Bounds on the addition energy of a 12-site piece of the triangular lattice in the Hubbard model

The sites, with one orbital each, lie on a triangular grid:

   1   2   3   4
 5           6   7
   8   9  10
        11  12

The 16 nearest-neighbour bonds are 1–2–3–4, 6–7, 8–9–10–11–12, 1–5, 3–6, 4–6, 4–7, 5–8, 6–10, 9–11 and 10–12. The Hamiltonian is H = −t Σ hᵢⱼ + U Σ nᵢ↑nᵢ↓, where hᵢⱼ = Σσ (c†ᵢσ cⱼσ + h.c.) hops along a bond. Here t = 1 and U = 4, so energies are in units of t.

E(N) is the lowest energy of this finite lattice model with N electrons and any spin. We bound Δ = E(15) + E(13) − 2E(14).

Bounds are rounded outwards (lower ones down, upper ones up). Differences and percentages come from the printed numbers.

The one-electron levels are −3.0046, −2.4179, −1.7034, −0.9713, −0.3125, 0.2784, 0.4240, 0.8388, 1.2600, 1.6697, 1.7578 and 2.1811, so 14 free electrons close a shell below a gap of 0.4148. Site by site, the frontier orbitals are (0.08, −0.12, −0.03, −0.37, 0.08, 0.50, −0.31, −0.12, −0.03, 0.50, −0.37, −0.31) at 0.4240 and (0.22, −0.40, 0.12, 0.37, 0.22, −0.07, −0.36, −0.40, 0.12, −0.07, 0.37, −0.36) at 0.8388.

energy | N = 13 | N = 14 | N = 15 | second difference
free electrons | −15.8386 | −15.4146 | −14.5758 | 0.4148
least interaction energy | 4 | 8 | 12 | 0
best determinant found (upper bounds) | −3.341 | −0.382 | 3.030 | 0.453
Lanczos vector (upper bounds) | −4.816 | −1.838 | 1.684 | 0.544

The Lanczos vectors have spins 1/2, 0 and 1/2. To prove Δ > 0, lower bounds on E(13) and E(15) must add up to more than 2×(−1.838) = −3.676. For each N we minimize ⟨H⟩ over moments for which ⟨A†B⟩ is a positive semidefinite matrix and ⟨A†(Σnᵢ − N)⟩ = 0, averaging over the symmetry (1↔5, 2↔8, 3↔9, 4↔11, 6↔10, 7↔12), and verify the dual solution in interval arithmetic. For N = 13 and 15 every multiplet has a member with total Sᶻ = ½, so that is fixed too. Rung 0 draws A and B from 1, cᵢσ, nᵢ, nᵢ↑nᵢ↓, cᵢ↑cᵢ↓ and the spins Sᵢ, and each later rung adds a family, all together with adjoints, spin-rotated images and i ↔ j.

rung | added | most moments | seconds | E(13) ≥ | E(14) ≥ | E(15) ≥ | Δ ≥ | Δ ≤
0 | – | 468 | 0.3 | −11.717 | −7.400 | −2.576 | −10.617 | 11.668
1 | nᵢ↓cᵢ↑ on the 12 sites | 672 | 0.5 | −6.636 | −3.511 | 0.185 | −2.775 | 3.890
2 | Sᶻᵢcⱼ↑ + S⁻ᵢcⱼ↓ on the 16 bonds | 1797 | 5.9 | −5.645 | −2.495 | 1.140 | −0.829 | 1.858
3 | Sᶻᵢcₖ↑ + S⁻ᵢcₖ↓ on the 16 pairs i, k two bonds apart | 3861 | 36 | −5.467 | −2.374 | 1.240 | −0.551 | 1.616

No rung decides the sign of Δ, which the trial states put at 0.544. The last brackets on the three energies are 0.651, 0.536 and 0.444 wide, which makes that on Δ 2.167 wide, or 398% of the trial states' |Δ|.

Rung 2 gives these bounds when it is told less about the sector.

rung 2 with | E(13) ≥ | E(14) ≥ | E(15) ≥ | Δ ≥ | Δ ≤
no condition on Sᶻ | −5.690 | −2.495 | 1.108 | −0.906 | 1.858
only ⟨Σnᵢ⟩ = N | −5.690 | −2.495 | 1.108 | −0.906 | 1.858

These are some of the last rung's uncertified moments, with the symmetry-averaged trial states' in brackets.

moment | N = 13 | N = 14 | N = 15
⟨n₁⟩ | 1.085 (1.098) | 1.177 (1.159) | 1.275 (1.280)
⟨n₂⟩ | 1.096 (1.100) | 1.174 (1.153) | 1.262 (1.257)
⟨n₃⟩ | 1.095 (1.095) | 1.197 (1.230) | 1.270 (1.265)
⟨n₄⟩ | 1.062 (1.039) | 1.143 (1.137) | 1.225 (1.221)
⟨n₆⟩ | 1.092 (1.116) | 1.159 (1.163) | 1.209 (1.198)
⟨n₇⟩ | 1.071 (1.054) | 1.150 (1.159) | 1.259 (1.279)
Σ⟨nᵢ↑nᵢ↓⟩ | 1.900 (2.045) | 2.675 (2.806) | 3.479 (3.587)

Around other electron numbers, rung 2 gives:

N | E(N) ≥ | E(N) ≤ | Δ ≥ | trial Δ | Δ ≤
10 | −11.482 | −10.942 | – | – | –
11 | −10.126 | −9.436 | −0.940 | 0.374 | 1.754
12 | −8.330 | −7.556 | −0.659 | 0.860 | 2.408
13 | −5.645 | −4.816 | −1.193 | 0.238 | 1.896
14 | −2.495 | −1.838 | −0.829 | 0.544 | 1.858
15 | 1.140 | 1.684 | −0.775 | 0.387 | 1.475
16 | 5.088 | 5.593 | −0.559 | 0.416 | 1.426
17 | 9.487 | 9.918 | −0.533 | 0.373 | 1.235
18 | 14.215 | 14.616 | – | – | –